Is there a gap in a four-state chain with the moves 01 ↔ 10, 03 ↔ 30 and 23 ↔ 32?

Each site of an infinite chain has the states |0⟩, |1⟩, |2⟩, |3⟩, and H = Σhᵢ, where hᵢ acts on 2 consecutive sites as P₁ + P₂ + P₃ + 2P₄, with orthogonal projectors on
P₁: |01⟩ − 2|10⟩
P₂: 2|03⟩ + |30⟩
P₃: 2|23⟩ − |32⟩
P₄: |13⟩
Bound Δ, the infimum of the positive spectrum over all finite defects and domain walls between zero-energy states.

All bounds are rounded outwards (lower ones down, upper ones up). The percentage after “at least” comes from the printed bounds, and is rounded down.

The moves conserve the counts N(1), N(2) and N(3). Up to period 3, the repeating patterns on which no term acts are 0, 1, 2, 3, 02, 12, 002, 022, 112 and 122.

Upper bounds. H maps a finite defect in such patterns only to other shapes and positions of it, and any positive level among these is at least Δ (z is the Bloch phase per step, tried at ±1). A search of hundreds of defects for low levels gave these examples:
- …111 333… cannot move. On it H = 2.
- …111 23 111… and …111 32 111… form a closed class, which stays in place. On it 5H = [[4,−2], [−2,11]]. Here the lowest level is (15 − √65)/10 ≤ 0.6938.
- …000 1 000… only hops, in steps of 1. On it 5H = 5 − 2z − 2z⁻¹. At z = 1 this is 1/5.

On 3 sites, h₁+h₂ splits the strings on which it acts into connected classes:
001 010 100 (and 7 more with this spectrum): [[1,−2,0], [−2,5,−2], [0,−2,4]]/5, eigenvalues 0, 3/5, 7/5
012 102 (and 2 more with this spectrum): [[1,−2], [−2,4]]/5, eigenvalues 0, 1
013 103 130: [[11,−2,0], [−2,8,2], [0,2,11]]/5, characteristic polynomial (5x − 11)(5x² − 19x + 16), eigenvalues (19 − √41)/10, 11/5, (19 + √41)/10
031 301 310: [[4,2,0], [2,2,−2], [0,−2,4]]/5, eigenvalues 0, 4/5, 6/5
113 (and 4 more with this spectrum): 2
123 132: [[4,−2], [−2,11]]/5, characteristic polynomial 5x² − 15x + 8, eigenvalues (15 − √65)/10, (15 + √65)/10

Lower bounds. Let εₘ be the least nonzero level of m consecutive terms with open ends. Terms more than 1 apart commute, so their products are ≥ 0, and ‖h‖ ≤ 2. Squaring the block and adding its translates, as Knabe did, then gives Δ ≥ (mεₘ − 2)/(m − 1), which no length below makes positive. Gosset and Mozgunov's weights j(m + 1 − j) on the terms give (35/32)(ε₅ − 2/7) at m = 5. A semidefinite program also finds a γ for which H² − γH splits into positive m-term pieces and positive distant products, so Δ ≥ γ.
m | largest matrix | εₘ ≥ | in the class of | Gosset–Mozgunov | unknowns in the program | γ | seconds
2 | 3 | 3/5 | 001 | none | 4 | 0.199999 | 0.07
3 | 6 | 0.4343 | 0001 | none | – | not run | 0.05
4 | 10 | 0.3527 | 00001 | none | – | not run | 0.2
5 | 20 | 0.3057 | 120003 | 0.0218 | – | not run | 0.4

A short certificate, checked exactly, is M = {h₁,h₂} + ΣᵢΣ_P aᵢ(P) g(P) Pᵢ ≥ 0, where h = Σg(P) P:
projector | g | a₁, a₂ | g − Σa
P₁, P₂, P₃ | 1 | 2/5, 2/5 | 1/5
P₄ | 2 | 3/2, 3/10 | 1/5
The anticommutators have total weight 1 at distance 1, as in H², and farther terms commute and have products ≥ 0. So the translates of M add up to at most H² − (1/5)H, and Δ ≥ 1/5. On each class of connected states on which a term acts, M is
001 010 100 (and 7 more with this spectrum): [[2,−6,4], [−6,18,−12], [4,−12,8]]/25, eigenvalues 0 (×2), 28/25
012 102 (and 2 more with this spectrum): [[2,−4], [−4,8]]/25, eigenvalues 0, 2/5
013 103 130: [[37,−32,−4], [−32,48,32], [−4,32,97]]/25, characteristic polynomial 3125x³ − 22750x² + 39785x − 8496, eigenvalues 0.247, 2.34, 4.69
031 301 310: [[8,6,−4], [6,6,−6], [−4,−6,8]]/25, eigenvalues 0, 4/25, 18/25
113 (and 2 more with this spectrum): 3/5
123 132: [[8,−24], [−24,97]]/25, characteristic polynomial 25x² − 105x + 8, eigenvalues (21 − √409)/10, (21 + √409)/10
131 (and 1 more with this spectrum): 3

The certificate meets the last defect's level, so Δ = 1/5 exactly. The level ε₅ exceeds Δ by at least 52%.